Proving Temple's hypothesis for ¹A₁, ³A₁ and ³B₂ in LiHe₂H⁶⁺ (triangle with a tail, R = 1.25 bohr)

Two electrons move in the continuum around fixed nuclei: He(1), He(2) and H form an equilateral triangle of side R, and Li is a distance R beyond H, on the line from the triangle's centre, where R = 1.25. In atomic units Ĥ = h₁ + h₂ + 1/r₁₂, with h = −∇²/2 − 2/r_He(1) − 2/r_He(2) − 1/r_H − 3/r_Li. Energies omit the nuclear repulsion, 2·2/1.25 + 3/1.25 + 4/1.25 + 2·6/2.415 ≈ 13.769. The point group is C2v, with He(1) at (0, 0.63, −1.01), He(2) at (0, −0.63, −1.01), H at (0, 0, 0.07) and Li at (0, 0, 1.32). In each of the sectors ¹A₁ (totally symmetric), ³A₁ and ³B₂ (transforming like y), the levels are E₀ ≤ E₁ ≤ …, with each multiplet counted once. How much repulsion must a bound on E₁ keep for Temple's inequality to bound E₀?

Bounds are rounded outwards (lower ones and ρ down, upper ones up). Gaps and widths come from the printed numbers, and the gaps are rounded up.

For a normalized ψ of K symmetrized correlated Gaussians, λ = ⟨Ĥ⟩ is an upper bound and r = (Ĥ − λ)ψ is the residual. If λ < ρ ≤ E₁, then (Ĥ − E₀)(Ĥ − ρ) ≥ 0, which gives Temple's E₀ ≥ λ − ‖r‖²/(ρ − λ). Even with half its kinetic energy, h is certified to stay above −14. So with T the electrons' kinetic energy and any s > 0, Ĥ + c ≥ (T + s)/2 for c = 28 + s/2. Dividing the product by Ĥ + c discounts the residual's short wavelengths, and gives the weighted bound E₀ ≥ λ − μ(ρ + c)/(ρ − λ) for a certified μ ≥ 2⟨r|(T + s)⁻¹|r⟩. Both norms are rounded up far enough to cover the rounding of λ.

The states of h below −1.47 are counted by the eigenvalues above 1 of its Birman–Schwinger kernel. Expanding that in 2024 Sturmians, with a bound on the rest, shows that eigenvalue number 29 is at most 0.989, so there are only 28: 13×a₁ + 6×b₂ + 6×b₁ + 3×a₂. Gaussian orbitals |i⟩ approximate those, and 2×b₂ + 5×a₁ + 3×b₁ + a₂ more, marked °, allow for correlation. Bounds on their residuals prove h ≥ Σ eᵢ|i⟩⟨i| − 1.47(1 − P), where P projects on all 39. These are the main ones used below, with their radius about the centre of charge, their mean inverse distance from each kind of centre (which shows where they sit) and their e:

orbital | √⟨r²⟩ | ⟨1/r_He(1)⟩ | ⟨1/r_H⟩ | ⟨1/r_Li⟩ | e
1a₁ | 1.35 | 0.45 | 0.90 | 2.85 | −7.047
2a₁ | 1.19 | 1.41 | 1.04 | 0.59 | −6.225
1b₂ | 1.38 | 1.48 | 0.80 | 0.44 | −4.799
3a₁ | 1.20 | 0.87 | 1.45 | 0.91 | −4.442
2b₂ | 1.6 | 0.57 | 0.75 | 0.83 | −3.398
4a₁ | 2.0 | 0.55 | 0.67 | 0.58 | −3.040
5a₁ | 2.3 | 0.56 | 0.59 | 0.65 | −2.799
6a₁ | 2.1 | 0.63 | 0.58 | 0.50 | −2.636
7a₁ | 2.1 | 0.55 | 0.60 | 0.61 | −2.423
11a₁ | 3.7 | 0.36 | 0.39 | 0.39 | −1.640
13a₁ | 3.7 | 0.36 | 0.36 | 0.42 | −1.510
18a₁° | 2.4 | 0.59 | 0.66 | 2.07 | −0.392

Without repulsion a configuration has its bare energy, the sum of its e. A state with an electron outside P is only known to lie above −7.047 − 1.47 = −8.517, a ceiling on every bound from these orbitals. Bazley's projection restores part of the repulsion: by Cauchy–Schwarz, 1/r₁₂ is at least the operator that is (Q r₁₂ Q)⁻¹ on a set Q of configurations and 0 elsewhere, so that replacement lowers every level. A bound is set either by an eigenvalue of the matrix inside Q or by something left outside. Q starts from the lowest two configurations. Each later step adds the lowest one outside if that holds the bound down, and otherwise the one that gains most at that step. The first few give a certificate: with their bare energies D on a diagonal and a rounded matrix M ≥ Q r₁₂ Q, completing squares in D + M⁻¹ − x leaves as many negative ones as there are eigenvalues below x. That is done with the exact M⁻¹ and shown rounded, without terms under 0.0005, and rounding M and x can leave it a little below the table's row for the same configurations. The conclusions use each table's last row, and not these short certificates. Each table also shows how far below λ the two bounds on E₀ fall with that ρ, rounded up.

¹A₁ has 18·19/2 (a₁⊗a₁) + 8·9/2 (b₂⊗b₂) + 9·10/2 (b₁⊗b₁) + 4·5/2 (a₂⊗a₂) = 262 configurations. With K = 256 (49 s), λ = −12.856138, ‖r‖² = 0.416, s = 5, c = 30.5 and μ = 1.43×10⁻⁵.

added to Q | its bare energy | ρ set by | ρ | ρ − λ | Temple gap | weighted gap
nothing |  | 1a₁ 2a₁ | −13.272 | −0.415862 | no bound | no bound
(1a₁)² | −7.047 − 7.047 = −14.094 | Q's matrix | −12.863 | −0.006862 | no bound | no bound
1a₁ 2a₁ | −7.047 − 6.225 = −13.272 | Q's matrix | −12.589 | 0.267138 | 1.56 | 0.000959
1a₁ 3a₁ | −7.047 − 4.442 = −11.489 | Q's matrix | −12.543 | 0.313138 | 1.33 | 0.000821
1a₁ 18a₁° | −7.047 − 0.392 = −7.439 | Q's matrix | −12.534 | 0.322138 | 1.30 | 0.000798
1a₁ 7a₁ | −7.047 − 2.423 = −9.470 | Q's matrix | −12.526 | 0.330138 | 1.27 | 0.000779
1a₁ 13a₁ | −7.047 − 1.510 = −8.557 | Q's matrix | −12.520 | 0.336138 | 1.24 | 0.000765
all 262 |  | Q's matrix | −12.420 | 0.436138 | 0.954 | 0.000593

In this order it takes two configurations to lift ρ above λ. For the first three, with x = −12.545:

rows of M | rows of M⁻¹, to four decimals | diagonal of D + M⁻¹ − x
0.814  −0.294  −0.087 | 1.3237  0.2227  0.1381 | −0.2253
−0.294  2.048  −0.485 | 0.2227  0.5631  0.1810 | −0.1639
−0.087  −0.485  1.616 | 0.1381  0.1810  0.6806 | 1.7366

The quadratic form is about 1.737(v₃ + 0.080v₁ + 0.104v₂)² − 0.236(v₁ − 0.882v₂)² + 0.0010v₂². Outside Q nothing is below (2a₁)² at −12.450, so E₁ ≥ −12.545, against the table's −12.543.

³A₁ has 18·17/2 (a₁⊗a₁) + 8·7/2 (b₂⊗b₂) + 9·8/2 (b₁⊗b₁) + 4·3/2 (a₂⊗a₂) = 223 configurations. With K = 256 (52 s), λ = −12.7575122, ‖r‖² = 0.271, s = 5, c = 30.5 and μ = 4.97×10⁻⁶.

added to Q | its bare energy | ρ set by | ρ | ρ − λ | Temple gap | weighted gap
nothing |  | 1a₁ 3a₁ | −11.489 | 1.2685122 | 0.214 | 0.0000745
1a₁ 2a₁ | −7.047 − 6.225 = −13.272 | 1a₁ 3a₁ | −11.489 | 1.2685122 | 0.214 | 0.0000745
1a₁ 3a₁ | −7.047 − 4.442 = −11.489 | Q's matrix | −10.885 | 1.8725122 | 0.145 | 0.0000521
1a₁ 5a₁ | −7.047 − 2.799 = −9.846 | Q's matrix | −10.872 | 1.8855122 | 0.144 | 0.0000518
1a₁ 7a₁ | −7.047 − 2.423 = −9.470 | Q's matrix | −10.863 | 1.8945122 | 0.144 | 0.0000516
3a₁ 5a₁ | −4.442 − 2.799 = −7.241 | Q's matrix | −10.859 | 1.8985122 | 0.143 | 0.0000515
1a₁ 11a₁ | −7.047 − 1.640 = −8.687 | Q's matrix | −10.856 | 1.9015122 | 0.143 | 0.0000514
all 223 |  | Q's matrix | −10.823 | 1.9345122 | 0.141 | 0.0000506

Dropping the repulsion already gives ρ > λ. For the first three, with x = −10.873:

rows of M | rows of M⁻¹, to four decimals | diagonal of D + M⁻¹ − x
2.199  −0.375  0.149 | 0.4726  0.0991  −0.0140 | −1.9264
−0.375  1.735  −0.376 | 0.0991  0.6177  0.0918 | 0.0017
0.149  −0.376  2.368 | −0.0140  0.0918  0.4378 | 1.4648

The quadratic form is about −1.926(v₁ − 0.051v₂ + 0.007v₃)² + 1.465(v₃ + 0.062v₂)² + 0.0011v₂². Outside Q nothing is below 2a₁ 3a₁ at −10.667, so E₁ ≥ −10.873, against the table's −10.872.

³B₂ has 18·8 (a₁⊗b₂) + 9·4 (b₁⊗a₂) = 180 configurations. With K = 256 (56 s), λ = −11.361305, ‖r‖² = 0.404, s = 10, c = 33 and μ = 7.91×10⁻⁶.

added to Q | its bare energy | ρ set by | ρ | ρ − λ | Temple gap | weighted gap
nothing |  | 2a₁ 1b₂ | −11.024 | 0.337305 | 1.20 | 0.000516
1a₁ 1b₂ | −7.047 − 4.799 = −11.846 | 2a₁ 1b₂ | −11.024 | 0.337305 | 1.20 | 0.000516
2a₁ 1b₂ | −6.225 − 4.799 = −11.024 | 1a₁ 2b₂ | −10.445 | 0.916305 | 0.441 | 0.000195
1a₁ 2b₂ | −7.047 − 3.398 = −10.445 | Q's matrix | −10.372 | 0.989305 | 0.409 | 0.000181
1b₂ 4a₁ | −4.799 − 3.040 = −7.839 | Q's matrix | −10.363 | 0.998305 | 0.405 | 0.000180
1b₂ 6a₁ | −4.799 − 2.636 = −7.435 | Q's matrix | −10.357 | 1.004305 | 0.403 | 0.000179
1b₂ 5a₁ | −4.799 − 2.799 = −7.598 | Q's matrix | −10.354 | 1.007305 | 0.402 | 0.000178
all 180 |  | Q's matrix | −10.322 | 1.039305 | 0.389 | 0.000173

Dropping the repulsion already gives ρ > λ. For the first three, with x = −10.373:

rows of M | rows of M⁻¹, to four decimals | diagonal of D + M⁻¹ − x
2.340  −0.166  −0.216 | 0.4357  0.0446  0.0563 | −1.0373
−0.166  1.550  0.056 | 0.0446  0.6505  −0.0165 | −0.0005
−0.216  0.056  1.626 | 0.0563  −0.0165  0.6231 | 0.5511

The quadratic form is about −1.037(v₁ − 0.043v₂ − 0.054v₃)² + 0.554(v₃ − 0.025v₂)² + 0.0011v₂². Outside Q nothing is below 2a₁ 2b₂ at −9.623, so E₁ ≥ −10.373, against the table's −10.372.

Below, E₀ is enclosed by λ and the smallest gap. Separate Ritz calculations bound E₁ from above. The width of E₀'s enclosure is given relative to the ionization energy (the ion's ground energy, from a separate trial function, less this level's upper bound: −7.031 + 12.856 = 5.825 for ¹A₁, −7.031 + 12.757 = 5.726 for ³A₁, −7.031 + 11.361 = 4.330 for ³B₂).

sector | leading configurations of E₀ → E₁ (uncertified) | E₀ | width | E₁ | E₁ − E₀
¹A₁ | 1a₁ 2a₁ (66%) → (1a₁)² (63%) | [−12.856731, −12.856138] | 0.010% | [−12.42, −12.271] | [0.436, 0.586]
³A₁ | 1a₁ 2a₁ (over 99%) → 1a₁ 3a₁ (98%) | [−12.7575628, −12.7575122] | 0.00088% | [−10.823, −10.785] | [1.934, 1.973]
³B₂ | 1a₁ 1b₂ (over 99%) → 2a₁ 1b₂ (99%) | [−11.361478, −11.361305] | 0.0040% | [−10.322, −10.270] | [1.039, 1.092]

The second Ritz value of ψ's Gaussians, −10.782 in ³A₁, is above E₁ and would be a false ρ. The lowest triplet is ³A₁, as the same methods give ³B₂ ≥ −11.361478, ³B₁ ≥ −10.228 and ³A₂ ≥ −9.159.